Ground-state bootstrap of a Kerr oscillator with four-photon driving

A bosonic mode a has, with no cut-off on the number of quanta,
  H = a†²a² − 2a†a − 0.1(a†⁴ + a⁴) − 0.1(a†³a + a†a³).
Bound its lowest eigenvalue E₀ on both sides.

Bounds, including derived ones, are rounded outwards (lower ones down, upper ones up). Widths and growth factors come from the printed numbers.

Means are taken in a ground state, averaged over a → −a and complex conjugation, so they are real. The equation of motion is
  [a, H] = −0.4a†³ − 0.3a†²a + 2a†a² − 0.1a³ − 2a
For y(m, n) = ⟨a†ᵐaⁿ⟩, stationarity is the recursion
  0.4n y(m + 3, n − 1) − 0.1(m − 3n) y(m + 2, n) + 2(m − n) y(m + 1, n + 1) − 0.1(3m − n) y(m, n + 2) − 0.4m y(m − 1, n + 3) + 0.6n(n − 1) y(m + 2, n − 2) + 0.3n(n − 1) y(m + 1, n − 1) + (m − n)(m + n − 3) y(m, n) − 0.3m(m − 1) y(m − 1, n + 1) − 0.6m(m − 1) y(m − 2, n + 2) + 0.4n(n − 2)(n − 1) y(m + 1, n − 3) + 0.1n(n − 2)(n − 1) y(m, n − 2) − 0.1m(m − 2)(m − 1) y(m − 2, n) − 0.4m(m − 2)(m − 1) y(m − 3, n + 1) + 0.1n(n − 3)(n − 2)(n − 1) y(m, n − 4) − 0.1m(m − 3)(m − 2)(m − 1) y(m − 4, n) = 0
Some of its first cases, as ⟨[O, H]⟩ = 0, are
  O = a²: −0.2⟨a⁴⟩ + 3.2⟨a†a³⟩ − 0.6⟨a†²a²⟩ − 3.2⟨a²⟩ − 0.6⟨a†a⟩ = 0
  O = a†a³: 0.4⟨a⁶⟩ + 2.8⟨a†²a⁴⟩ − 0.8⟨a†³a³⟩ − 1.6⟨a†a³⟩ − 1.8⟨a†²a²⟩ − 2.4⟨a²⟩ − 0.6⟨a†a⟩ = 0
  O = a⁴: −0.4⟨a⁶⟩ + 8⟨a†a⁵⟩ − 1.2⟨a†²a⁴⟩ − 1.6⟨a†³a³⟩ + 4⟨a⁴⟩ − 3.6⟨a†a³⟩ − 7.2⟨a†²a²⟩ − 2.4⟨a²⟩ − 9.6⟨a†a⟩ − 2.4 = 0
  O = a†a⁵: 0.4⟨a⁸⟩ − 0.2⟨a†a⁷⟩ + 8⟨a†²a⁶⟩ − 1.4⟨a†³a⁵⟩ − 2⟨a†⁴a⁴⟩ + 12⟨a†a⁵⟩ − 6⟨a†²a⁴⟩ − 12⟨a†³a³⟩ − 6⟨a†a³⟩ − 24⟨a†²a²⟩ − 12⟨a†a⟩ = 0
No operator lowers the ground energy, so ⟨O†[H, O]⟩ ≥ 0:
  O = a: 0.4⟨a⁴⟩ + 0.4⟨a†a³⟩ − 2⟨a†²a²⟩ + 2⟨a†a⟩ ≥ 0
  O = a†: −0.4⟨a⁴⟩ − 0.4⟨a†a³⟩ + 2⟨a†²a²⟩ − 0.6⟨a²⟩ + 2⟨a†a⟩ − 2 ≥ 0
  O = a†a: 1.6⟨a⁴⟩ + 0.4⟨a†a³⟩ ≥ 0
  O = a²: 0.8⟨a†a⁵⟩ + 0.8⟨a†²a⁴⟩ − 4⟨a†³a³⟩ + 1.2⟨a⁴⟩ + 0.6⟨a†a³⟩ + 2⟨a†²a²⟩ ≥ 0
  O = a†²: −0.8⟨a†a⁵⟩ − 0.8⟨a†²a⁴⟩ + 4⟨a†³a³⟩ − 2.8⟨a⁴⟩ − 4.6⟨a†a³⟩ + 22⟨a†²a²⟩ − 4.8⟨a²⟩ + 16⟨a†a⟩ − 4 ≥ 0

For a short certificate, H equals −3.2 + v†Gv, where the positive pivots of G's Gaussian elimination show that it is a sum of squares:
  v = (a², a†a, a†², 1), G = [0.235, −0.015, −0.1, −0.03; −0.015, 0.71, −0.085, −1.465; −0.1, −0.085, 0.055, 0.2; −0.03, −1.465, 0.2, 3.09], pivots ≈ 0.24, 0.71, 6.7×10⁻⁴, 0.046
So E₀ ≥ −3.2.

By themselves, squares O†O with O above degree 2 add nothing, since their leading terms can't cancel. They count in the rows that impose both ⟨O†O⟩ ≥ 0 and ⟨O†[H, O]⟩ ≥ 0. The table has the least and greatest ⟨H⟩ that the constraints allow, for all O up to a degree, from exactly checked semidefinite duals. The width between them is relative to 0.696, the best upper bound's gain over the best coherent state, whose energy is about −1.667.

constraints | free moments | lower | upper | width | seconds
squares only | 5 | −3.142 | none | — | 0.02
both, degree 2 | 6 | −3.142 | −0.563 | 3.7 | 0.04
both, degree 3 | 8 | −2.754 | −1.044 | 2.5 | 0.06
both, degree 4 | 10 | −2.36281 | −1.316 | 1.5 | 0.07
both, degree 5 | 12 | −2.36270262 | −2.329 | 0.048 | 0.1
both, degree 6 | 14 | −2.362701639 | −2.36270129 | 5.0×10⁻⁷ | 0.2

A trial state with 70 oscillator states gives E₀ ≤ −2.362701638. With constraints left out at degree 5, each bound's distance from the opposite end of the best interval, [−2.362701639, −2.362701638], grows by the factor in brackets:

restriction | lower | upper
O above degree 2 only annihilates | −2.799 (×4.4×10⁵) | −0.563 (×53)
O above degree 2 has at most one creation operator | −2.668 (×3.1×10⁵) | −0.630 (×51)
⟨O†[H, O]⟩ ≥ 0 only to degree 4, stationarity kept | −2.36270262 (×1.0) | −2.221 (×4.2)
⟨O†O⟩ only to degree 4 | −2.362768 (×68) | −2.241 (×3.6)

With ⟨H⟩ at most the trial state's energy, the constraints bound other means, beside uncertified values.

mean of | certified at degree 5 | an optimum with squares only
a†a | [2.12815, 2.12816] | 2.13
a†²a² | [2.81836, 2.81839] | 2.62
a†² + a² | [1.58379, 1.58380] | 0.95

The best coherent state, rounded to a = 1.3, gives E₀ ≤ −1.666. On the Fock states |0⟩, |2⟩, |4⟩, |6⟩, |8⟩,
  H = [0, 0, −0.2√6, 0, 0; 0, −2, −0.4√3, −0.6√10, 0; −0.2√6, −0.4√3, 4, −0.4√30, −0.4√105; 0, −0.6√10, −0.4√30, 18, −1.2√14; 0, 0, −0.4√105, −1.2√14, 40],
and the vector (0.04, 1, 0.17, 0.12, 0.03) gives E₀ ≤ −2.343. The ratio ⟨a†²a²⟩/⟨a†a⟩² is in [0.6222, 0.6223], so the number distribution is narrower than Poisson's.